Bottom of the lowest band, from local energies, in a face-centred orthorhombic lattice with space group F222

A particle in the infinite continuum has H = −∇² + V, where

V = 4 C₁ + 6 C₂
C₁ = cos x cos y cos z
C₂ = sin x sin y sin z

The coordinates are the phases bᵢ·r of the conventional cell's reciprocal basis, so ∇² = ∂x² + 1.5∂y² + 0.5∂z², with energies in units of ħ²b₁²/2m. Reciprocal vectors G = (h, j, l) have integer entries that are all even or all odd, and |G|² = h² + 1.5j² + 0.5l². Bound the least energy E₀, which is measured from V's mean.

Bounds are rounded outwards (lower ones down, upper ones up). Percentages come from the printed numbers.

Term by term V ≥ −(4×1 + 6×1) = −10, and subdividing the cell proves V ≥ v = −6.01. To improve on E₀ ≥ −6.01, write H = (∇ + ∇S)†·(∇ + ∇S) + ε, with S real and periodic. Here ε = V + ∇²S − |∇S|² is the local energy of exp(−S). The first term is nonnegative and annihilates exp(−S), so min ε ≤ E₀ ≤ max ε (Barta).

Build S from C₁ and C₂. Each symmetrized wave C below has −∇²C = tC, so its coefficient in ∇Cᵢ·∇Cⱼ is that in CᵢCⱼ times (tᵢ + tⱼ − t)/2.

wave | t | size at most
C₁ | 3 | 1
C₂ | 3 | 1
C₃ = cos 2z | 2 | 1
C₄ = cos 2x | 4 | 1
C₅ = cos 2x cos 2z | 6 | 1
C₆ = cos 2y | 6 | 1
C₇ = cos 2y cos 2z | 8 | 1
C₈ = cos 2x cos 2y | 10 | 1
C₉ = cos 2x cos 2y cos 2z | 12 | 1
C₁₀ = sin 2x sin 2y sin 2z | 12 | 1

C₁² = 1/8 + (1/8) C₃ + (1/8) C₄ + (1/8) C₅ + (1/8) C₆ + (1/8) C₇ + (1/8) C₈ + (1/8) C₉, so |∇C₁|² = 3/8 + (1/4) C₃ + (1/8) C₄ − (1/8) C₇ − (1/4) C₈ − (3/8) C₉
C₁C₂ = (1/8) C₁₀, so ∇C₁·∇C₂ = −(3/8) C₁₀
C₂² = 1/8 − (1/8) C₃ − (1/8) C₄ + (1/8) C₅ − (1/8) C₆ + (1/8) C₇ + (1/8) C₈ − (1/8) C₉, so |∇C₂|² = 3/8 − (1/4) C₃ − (1/8) C₄ − (1/8) C₇ − (1/4) C₈ + (3/8) C₉

For S = s₁C₁ + s₂C₂, ε has mean −0.375 s₁² − 0.375 s₂², and its terms include C₁ times 4 − 3 s₁ and C₂ times 6 − 3 s₂.

The coefficients 4/3 and 2 would make ∇²S cancel V. Tuned for a term-by-term estimate, S = 1.3 C₁ + 1.3 C₂ gives
ε = −1.2675 + 0.1 C₁ + 2.1 C₂ + 0.4225 C₇ + 0.845 C₈ + 1.2675 C₁₀.
The waves add up to at most 4.735 in size, so E₀ ≥ −6.01, which is no better than v.

Tuned for the true minimum, S = 0.66 C₁ + 1.1 C₂ gives
ε = −0.6171 + 2.02 C₁ + 2.7 C₂ + 0.1936 C₃ + 0.0968 C₄ + 0.2057 C₇ + 0.4114 C₈ − 0.2904 C₉ + 0.5445 C₁₀.
At (π/2, π/2, 3π/2), ε ≈ −2.70, and subdivision proves −2.82 ≤ ε ≤ 2.8 everywhere.

Since min ε is concave in S, it can be maximized numerically, and then proved by subdivision. The listed waves join S in order of their terms' sizes in the last ε above. The shortfall is measured from the upper end of −1.7748 ≤ E₀ ≤ −1.7747, which Ritz's method and a Schur complement give in 627 fully symmetric functions (the ground state is positive, so it has that symmetry).

waves in S | rounded coefficients of C₁, C₂ | E₀ ≥ | relative shortfall | time
C₁ and C₂ | 0.66, 1.1 | −2.81 | 58% | 50 ms
+ C₈, C₁₀ | 0.76, 1.4 | −2.43 | 37% | 0.2 s
+ C₃, C₇, C₉ | 0.70, 1.5 | −2.15 | 21% | 1.2 s
+ C₄, C₅, C₆ | 0.72, 1.5 | −2.01 | 13% | 4.4 s
+ 10 more from the previous row's ε | 0.85, 1.7 | −1.874 | 5.6% | 0.8 s
+ 20 more from the previous row's ε | 0.90, 1.8 | −1.817 | 2.4% | 1.6 s

Second-order perturbation theory gives −4²×(1/8)/3 − 6²×(1/8)/3 ≈ −2.167, which is provably too low, by about 22% of |E₀|.

Scale V by λ, and compare the first row's bound and relative shortfall with those of the Schur complement on the 4 functions of least t, which lowers λV among the rest to a floor proved afresh for each λ. Barta's bounds use the unrounded coefficients.

λ | E₀ at most | floor of λV | rounded coefficients in S | Barta | Schur
0.25 | −0.13271 | −1.51 | 0.27, 0.43 | −0.318 (140%) | −0.13341 (0.53%)
1 | −1.7747 | −6.01 | 0.66, 1.1 | −2.81 (58%) | −3.03 (71%)
4 | −14.4 | −24.1 | 0.71, 2.6 | −16.7 (16%) | −24.5 (70%)
16 | −76.2 | −96.1 | 0.85, 5.4 | −80.2 (5.2%) | −112.7 (48%)

Barta's bound is the higher only at λ = 1, 4 and 16.